Weighted clusters for the spin-1/2 Heisenberg model on the triangle-decorated fluorite net, J = (1, 1, 1)

Spins 1/2 sit on the infinite fluorite net with an extra site joined to both ends of every bond. Its 3D cell has eleven sites (A, B1, B2, C1 to C8), and B1(1,0,0) is B1 shifted by (1,0,0) cells. Each cell's 24 bonds form three symmetry classes:
class 1, J₁ = 1: A–B1, A–B1(1,0,0), A–B1(0,1,0), A–B1(0,0,−1), A–B2, A–B2(−1,0,0), A–B2(0,−1,0), A–B2(0,0,1) (original bonds, making a connected net)
class 2, J₂ = 1: A–C1, A–C2, A–C3(0,0,−1), A–C4, A–C5, A–C6, A–C7, A–C8 (making eight-arm stars)
class 3, J₃ = 1: B1–C2(−1,0,0), B1–C3, B1–C5(0,−1,0), B1–C8, B2–C1(1,0,0), B2–C4(0,1,0), B2–C6, B2–C7(0,0,−1) (making four-arm stars)
H = Σ J Sᵢ·Sⱼ counts each bond once, with ħ = 1. Bound the ground-state energy per site, e.

Bounds are rounded outwards (lower ones down, upper ones up). Unless stated otherwise, gaps and percentages come from the printed numbers.

Let c₁, c₂, c₃ be the means of ⟨S·S⟩ over each class. Then e = (8/11)c₁ + (8/11)c₂ + (8/11)c₃. Adding angular momenta shows c₁ + c₂ + c₃ ≥ −3/4 on a triangle (A, B1, C8). Multiplying by 8/11 gives e ≥ −0.5455.

Any state bounds e from above. These repeat a unit along the given cell vectors, perhaps with commuting or disjoint gates on top, so that interval arithmetic can evaluate them on the infinite lattice.
optimized unit | repeated by | e ≤
eleven unentangled spins | (1,0,0) (0,1,0) (0,0,1) | −0.2727
eleven spins with 24 commuting gates exp(−iθSᶻSᶻ), one a bond, in local axes | (1,0,0) (0,1,0) (0,0,1) | −0.3762
one 11-site cluster | (1,0,0) (0,1,0) (0,0,1) | −0.3548
one 16-site and six 1-site clusters joined by four 4-site gates | (1,0,0) (1,−1,1) (0,1,1) | −0.3869

For Anderson's cluster bound, spread one cell's total couplings, 8 for c₁, 8 for c₂ and 8 for c₃, over the matching terms in a cluster, to make an operator W. Averaged over its symmetry copies, ⟨W⟩ = 11e in the ground state, so e ≥ λ/11 for its lowest eigenvalue λ. The weights can be tuned, and other terms added with weights that cancel over equivalent places, since neither changes that average. These are six of 49 clusters tried with tuned weights, each the best trade-off of bound and simplicity in its size range, except V, picked as a weaker contrast:
I, A with two of its 16 neighbours: A, B1, C8
II, C1 with its two neighbours and five further sites: C1, A, B2(−1,0,0), C2, B1(1,0,0), C6(−1,0,0), C4(−1,1,0), C7(−1,0,−1)
III, B1 with its eight neighbours and two further sites: B1, A, C8, A(−1,0,0), A(0,−1,0), A(0,0,1), C6, C3, C2(−1,0,0), C5(0,−1,0), B2
IV, a class-1 square with eight of its 36 neighbours and one further site: A, B1, A(−1,0,0), B2(−1,0,0), C1, C6(−1,0,0), C8, C2(−1,0,0), C3, C5(0,−1,0), A(0,−1,0), A(0,0,1), B2(0,−1,1)
V, B1 with its eight neighbours and four further sites: B1, A, A(−1,0,0), A(0,−1,0), A(0,0,1), C3, C8, C2(−1,0,0), C5(0,−1,0), B2, B2(−2,0,0), B2(0,−2,0), B2(0,0,2)
VI, a class-1 square with ten of its 36 neighbours and one further site: A, B1, A(−1,0,0), B2(−1,0,0), C1, C6(−1,0,0), C8, C2(−1,0,0), C3, C5(0,−1,0), A(0,−1,0), A(0,0,1), B2(0,−1,1), C4(−1,1,0), C7(−1,0,−1)

The table has certified lower bounds on e, with the number of free weights in brackets. The gap is from a row's best bound to the best trial state's energy, relative to that energy's magnitude, 0.3869.
cluster | sites | bonds by class | equal weights | tuned weights | added pair terms | added four-site terms | gap | seconds
I | 3 | 1+1+1 | −0.5455 | none free | none free | not run | 41% | <0.1
II | 8 | 2+2+5 | −0.6420 | −0.5407 (4) | −0.5319 (6) | −0.5291 (14) | 37% | 0.2
III | 11 | 5+5+5 | −0.5455 | −0.5135 (6) | −0.5107 (11) | −0.5080 (71) | 31% | 4
IV | 13 | 8+6+6 | −0.6152 | −0.5099 (7) | −0.5069 (21) | not run | 31% | 2
V | 13 | 8+4+4 | −0.7163 | −0.5455 (1) | none free | none free | 41% | 0.7
VI | 15 | 8+6+8 | −0.6197 | −0.5098 (8) | −0.5068 (27) | not run | 31% | 25
On VI, tuned weights close 47% of the gap from −0.6197 and added pair terms 1.3%. The 11 sites of III beat the 13 of V by 0.0375.

Number the sites of IV from 1 to 13. Each row's terms share its weight evenly.
for | terms | equal weight | mean in a ground state of that W | tuned weight
c₁ | 1–2, 2–3 | 2 | 0.091 | 3.81
c₁ | 1–4, 3–4 | 2 | 0.103 | 2.22
c₁ | 2–11, 2–12 | 2 | 0.128 | 1.97
c₁ | 11–13, 12–13 | 2 | −0.444 | 0
c₂ | 1–5, 3–6 | 8/3 | −0.356 | 2.85
c₂ | 1–7, 3–8 | 8/3 | −0.555 | 4.05
c₂ | 9–12, 10–11 | 8/3 | −0.484 | 1.1
c₃ | 2–7, 2–8 | 8/3 | −0.244 | 4.08
c₃ | 2–9, 2–10 | 8/3 | −0.353 | 2.51
c₃ | 4–5, 4–6 | 8/3 | −0.455 | 1.41
Equal weights let c₁ be −0.444 on 11–13 but 0.128 on the equivalent 2–11. Tuning gives these two terms the weights 0 and 0.99, and both means become 0.011 in a mixture of the tuned W's lowest states. For total Sᶻ = 1/2, 3/2, 5/2, 7/2, 9/2, W's lowest levels are −5.6081, −5.6081, −5.5820, −5.5020, −3.7151, and no other sector goes below the least of them. With these rounded weights, interval Cholesky factorization proves W ≥ −5.6082, so e ≥ −0.5099.

That optimum still tells apart operators that the lattice makes equivalent. Added terms equalize the sets (a), (b) and (c) in turn, each the best of up to four tried, using eight of the 14 further free weights.
set | added terms | mean just before its turn | weight
(a) | S·S on 2–5, 2–6 | −0.057 | 0.43
(a) | S·S on 4–7, 4–8 | −0.128 | −0.43
(a) | S·S on 9–13, 10–13 | 0.017 | 0
(b) | S·S on 1–6, 3–5 | −0.008 | 0.15
(b) | S·S on 1–8, 3–7 | −0.010 | 0.16
(b) | S·S on 1–9, 1–10, 3–9, 3–10 | −0.004 | 0.36
(b) | S·S on 7–11, 7–12, 8–11, 8–12 | −0.020 | −0.49
(b) | S·S on 9–11, 10–12 | −0.158 | −0.18
(c) | S·S on 1–3 | 0.017 | 0.25
(c) | S·S on 1–11, 1–12, 3–11, 3–12 | 0.008 | −0.17
(c) | S·S on 11–12 | −0.062 | −0.08
The ten earlier weights are now 4.25, 1.91, 1.84, 0, 2.93, 3.82, 1.25, 3.84, 2.64, 1.52. With this rounding, W ≥ −5.5826, so e ≥ −0.5076, a gain of 0.0023. With unrounded weights, the three steps bring 57%, 26% and 17% of the gain. The table's −0.5069 comes from a separate certificate, with all 21 free weights tuned to seven decimals.

The best lower bound is the table's entry for VI with added pair terms, whose certificate isn't printed. So −0.5068 ≤ e ≤ −0.3869, which is 0.1142 to 0.2341 below the unentangled state's −0.2727.
uncertified mean | optimum of cluster VI | best trial state | difference × coefficient in e
c₁ | 0.0083 | 0.0317 | 0.0170
c₂ | −0.4494 | −0.2357 | 0.1554
c₃ | −0.2557 | −0.3281 | −0.0527
The last column adds up to 0.1197, which differs from cluster VI's gap of 0.1199 owing to rounding.

Retuning cluster IV, without added terms, at other values of J₂ gives these bounds, beside its uncertified means:
J₂ | e ≥ | c₁ | c₂ | c₃
0.25 | −0.4080 | −0.31 | 0.24 | −0.31
0.5 | −0.3637 | −0.22 | −0.10 | −0.22
0.75 | −0.4313 | −0.06 | −0.41 | −0.22
1.25 | −0.5936 | 0.04 | −0.47 | −0.27
1.5 | −0.6798 | 0.06 | −0.48 | −0.28
2 | −0.8553 | 0.08 | −0.49 | −0.29
Used as a trial state at another J₂, the original ground state has energy e + ((8/11)c₂)(J₂ − 1), which can't be below that row's bound. Since e ≤ −0.3869, J₂ = 2 gives c₂ ≥ (−0.8553 + 0.3869)/(8/11) ≥ −0.645 and J₂ = 0.5 gives c₂ ≤ (−0.3637 + 0.3869)/(−4/11) ≤ −0.063.